Euler–Rayleigh sums for a finite-range well in three dimensions

(a) A particle in three dimensions has H = p² − λv, with ħ = 1, v = 2 − r⁴ for r < 1 and v = 0 beyond. Enclose the coupling λ₁ above which it has a negative level. Also bound the next such coupling λ₂ with the same symmetry.
(b) As in (a), with v = 3 − r⁴ in place of 2 − r⁴.
(c) As in (a), with v = 4 − r⁴ in place of 2 − r⁴.

Bounds are rounded outwards (lower ones down, upper ones up). Gaps and percentages come from the rounded numbers as printed.

(a) The lowest state f is radial. Here ∇²f = f″ + 2f′/r, with weight r². At zero energy f ∝ 1/r outside, so f′(1) = −f(1). The regular solution of −∇²f = λvf is Σ(−λ)ᵏfₖ, with f₀ = 1, and each rⁿ in vfₖ puts rⁿ⁺²/((n + 2)(n + 3)) into fₖ₊₁. With cₖ = fₖ(1) + fₖ′(1), Σ(−λ)ᵏcₖ is entire of order ½ and equals Π(1 − λ/λⱼ). Newton's identities give sₖ = Σλⱼ⁻ᵏ, and sₖ^(−1/k) < λ₁ < sₖ₋₁/sₖ.

Order 1:
  f₁ = r²/3 − r⁶/42
  c₁ = 1 − 1/6 = 5/6
  s₁ = c₁ = 5/6
so λ₁ ≥ 1.2.

Order 2:
  f₂ = r⁴/30 − r⁸/189 + r¹²/6552
  c₂ = 1/6 − 1/21 + 1/504 = 61/504
  s₂ = c₁s₁ − 2c₂ = 25/36 − 61/252 = 19/42
so λ₁ ≥ 1.486 and λ₁ ≤ 1.843.

Order 3:
  f₃ = r⁶/630 − 83r¹⁰/207900 + 11r¹⁴/412776 − r¹⁸/2240784
  c₃ = 1/90 − 83/18900 + 55/137592 − 1/117936 = 146759/20638800
  s₃ = c₁s₂ − c₂s₁ + 3c₃ = 95/252 − 305/3024 + 146759/6879600 = 4737/15925
so λ₁ ≥ 1.49804 and λ₁ ≤ 1.52083.

So 1.49804 ≤ λ₁ ≤ 1.52083, a gap of 1.5% of λ₁ itself. Numerically (uncertified) λ₁ ≈ 1.498890. On the same scale the lower bounds 1.20000, 1.48600 and 1.49804 miss it by 20%, 0.86% and 0.057%, and the upper bounds 1.84300 and 1.52083 by 23% and 1.5%.

Removing the first term from s₂, which works best, gives λ₂ ≥ (19/42 − 1/1.52083²)^(−1/2) ≥ 7, against about 12.8 (uncertified).

(b) Order 1:
  f₁ = r²/2 − r⁶/42
  c₁ = 3/2 − 1/6 = 4/3
  s₁ = c₁ = 4/3
so λ₁ ≥ 0.75.

Order 2:
  f₂ = 3r⁴/40 − r⁸/126 + r¹²/6552
  c₂ = 3/8 − 1/14 + 1/504 = 11/36
  s₂ = c₁s₁ − 2c₂ = 16/9 − 11/18 = 7/6
so λ₁ ≥ 0.9258 and λ₁ ≤ 1.1429.

Order 3:
  f₃ = 3r⁶/560 − 83r¹⁰/92400 + 11r¹⁴/275184 − r¹⁸/2240784
  c₃ = 3/80 − 83/8400 + 55/91728 − 1/117936 = 36389/1289925
  s₃ = c₁s₂ − c₂s₁ + 3c₃ = 14/9 − 11/27 + 36389/429975 = 19632/15925
so λ₁ ≥ 0.93262 and λ₁ ≤ 0.94638.

So 0.93262 ≤ λ₁ ≤ 0.94638, a gap of 1.5% of λ₁ itself. Numerically (uncertified) λ₁ ≈ 0.933122. On the same scale the lower bounds 0.75000, 0.92580 and 0.93262 miss it by 20%, 0.78% and 0.054%, and the upper bounds 1.14290 and 0.94638 by 22% and 1.4%.

Removing the first term from s₂, which works best, gives λ₂ ≥ (7/6 − 1/0.94638²)^(−1/2) ≥ 4.4, against about 8.10 (uncertified).

(c) Order 1:
  f₁ = 2r²/3 − r⁶/42
  c₁ = 2 − 1/6 = 11/6
  s₁ = c₁ = 11/6
so λ₁ ≥ 0.545.

Order 2:
  f₂ = 2r⁴/15 − 2r⁸/189 + r¹²/6552
  c₂ = 2/3 − 2/21 + 1/504 = 289/504
  s₂ = c₁s₁ − 2c₂ = 121/36 − 289/252 = 31/14
so λ₁ ≥ 0.672 and λ₁ ≤ 0.828.

Order 3:
  f₃ = 4r⁶/315 − 83r¹⁰/51975 + 11r¹⁴/206388 − r¹⁸/2240784
  c₃ = 4/45 − 83/4725 + 55/68796 − 1/117936 = 1488341/20638800
  s₃ = c₁s₂ − c₂s₁ + 3c₃ = 341/84 − 3179/3024 + 1488341/6879600 = 462167/143325
so λ₁ ≥ 0.67687 and λ₁ ≤ 0.68669.

So 0.67687 ≤ λ₁ ≤ 0.68669, a gap of 1.5% of λ₁ itself. Numerically (uncertified) λ₁ ≈ 0.677229. On the same scale the lower bounds 0.54500, 0.67200 and 0.67687 miss it by 20%, 0.77% and 0.053%, and the upper bounds 0.82800 and 0.68669 by 22% and 1.4%.

Removing the first term from s₂, which works best, gives λ₂ ≥ (31/14 − 1/0.68669²)^(−1/2) ≥ 3.2, against about 5.93 (uncertified).